Sharing out the kinetic energy in He₄H⁸⁺ as a piece of the face-centred cubic lattice

Nuclei 1–5, of charges 2, 2, 1, 2, 2, are fixed at (0,1,1), (1,0,1), (1,1,0), (1,2,1) and (2,1,1), in units of 1/√2. An electron in ℝ³, at distances r₁, …, r₅ from them, has H = −½Δ − 2/r₁ − 2/r₂ − 1/r₃ − 2/r₄ − 2/r₅ in atomic units. How well do fragments of fewer than 5 nuclei bound its ground energy E from below?

Bounds are rounded outwards (lower ones down, upper ones up). Gaps, and the percentages of them closed, come from the printed bounds.

The point group C₄v makes the sites within {1,2,4,5} equivalent. The distances are
site | to 1 | to 2 | to 3 | to 4 | to 5
1 | 0 | 1 | 1 | 1 | 1.41
3 | 1 | 1 | 0 | 1 | 1

If H is an average of Hamiltonians with charges on fewer sites, E is at least the average of their ground energies, since H's ground state is a trial state for each of these fragments. If each fragment's weight is shared among its images under C₄v, it's enough to match the total charges 8 on {1,2,4,5} and 1 on {3}. Single atoms do best with charge 9 each and the weights 8/9 and 1/9, which gives E ≥ −40.5. For more sites, a search with linear programs picks weights, and charges in steps of 0.5. Pairs are certified in spheroidal coordinates, larger fragments by Birman–Schwinger.

With nearest-neighbour pairs:
−½Δ − 4.5/r₁ − 4.5/r₂ (sites 1 apart) ≥ −15.32, weight 7/9
−½Δ − 4.5/r₁ − 4.5/r₃ (sites 1 apart) ≥ −15.32, weight 2/9
The charges add up: (7/9)(9) + (2/9)(4.5) = 8 on {1,2,4,5}; (2/9)(4.5) = 1 on {3}. So E ≥ −(7/9)(15.32) − (2/9)(15.32) ≥ −15.32.

With all pairs:
−½Δ − 4.5/r₁ − 4.5/r₃ (sites 1 apart) ≥ −15.32, weight 2/9
−½Δ − 4.5/r₁ − 4.5/r₅ (sites 1.41 apart) ≥ −13.50, weight 7/9
The charges add up: (2/9)(4.5) + (7/9)(9) = 8 on {1,2,4,5}; (2/9)(4.5) = 1 on {3}. So E ≥ −(2/9)(15.32) − (7/9)(13.50) ≥ −13.91.

With triples:
−½Δ − 2.5/r₁ − 3/r₂ − 3/r₄ (sites 1, 1, 1.41 apart) ≥ −10.21, weight 2/3
−½Δ − 3.5/r₁ − 3/r₃ − 3.5/r₅ (sites 1, 1.41, 1 apart) ≥ −12.75, weight 1/3
The charges add up: (2/3)(8.5) + (1/3)(7) = 8 on {1,2,4,5}; (1/3)(3) = 1 on {3}. So E ≥ −(2/3)(10.21) − (1/3)(12.75) ≥ −11.06.

With quadruples:
−½Δ − 1.5/r₁ − 2.5/r₂ − 2/r₃ − 2.5/r₄ (sites 1, 1, 1, 1, 1.41, 1 apart) ≥ −9.66, weight 1/2
−½Δ − 2/r₁ − 2/r₂ − 2/r₄ − 2/r₅ (sites 1, 1, 1.41, 1.41, 1, 1 apart) ≥ −8.58, weight 1/8
−½Δ − 2.5/r₁ − 2.5/r₂ − 2.5/r₄ − 2.5/r₅ ≥ −11.41, weight 3/8
The charges add up: (1/2)(6.5) + (1/8)(8) + (3/8)(10) = 8 on {1,2,4,5}; (1/2)(2) = 1 on {3}. So E ≥ −(1/2)(9.66) − (1/8)(8.58) − (3/8)(11.41) ≥ −10.19.

All 5 nuclei together, with 17 Sturmian shells each, give −9.8033 ≤ E ≤ −9.7986 in 2.1 s. Gaps are measured from −9.7986.
fragments | site sets tried | lower | gap/(−E) | previous gap closed | added time
atoms | 2 | −40.5 | 313% | – | –
nearest-neighbour pairs | 2 | −15.32 | 56% | 82% | 0.1 s
all pairs | 3 | −13.91 | 42% | 26% | 0.1 s
triples | 3 | −11.06 | 13% | 69% | 7.5 s
quadruples | 2 | −10.19 | 4.0% | 69% | 7.2 s

By weight, the chosen pairs are 1.32 apart, against 1.08 over all 10 pairs. Searching again without one pair and its equivalents takes −13.91 to −15.44 for {1,3} and −15.32 for {1,5}. The pair bound lets each fragment choose its own state, with these uncertified moments:
state | ⟨−½Δ⟩ | ⟨1/r⟩ at 1,2,4,5 | ⟨1/r⟩ at 3
{1,3}, charges 4.5, 4.5 | 8.84 | 2.68 | 2.68
{1,5}, charges 4.5, 4.5 | 9.42 | 2.55 | –
all 5 | 2.5 | 1.37 | 1.30
On average they pay 9.29 of kinetic energy for 23.2 of attraction, where the real state pays 2.5 for 12.3.

The nuclei repel by at least 29.65, so the −15.32 from nearest-neighbour pairs, unlike the atoms' bound, puts this geometry above −2, the energy of He⁺ and 4 distant bare nuclei.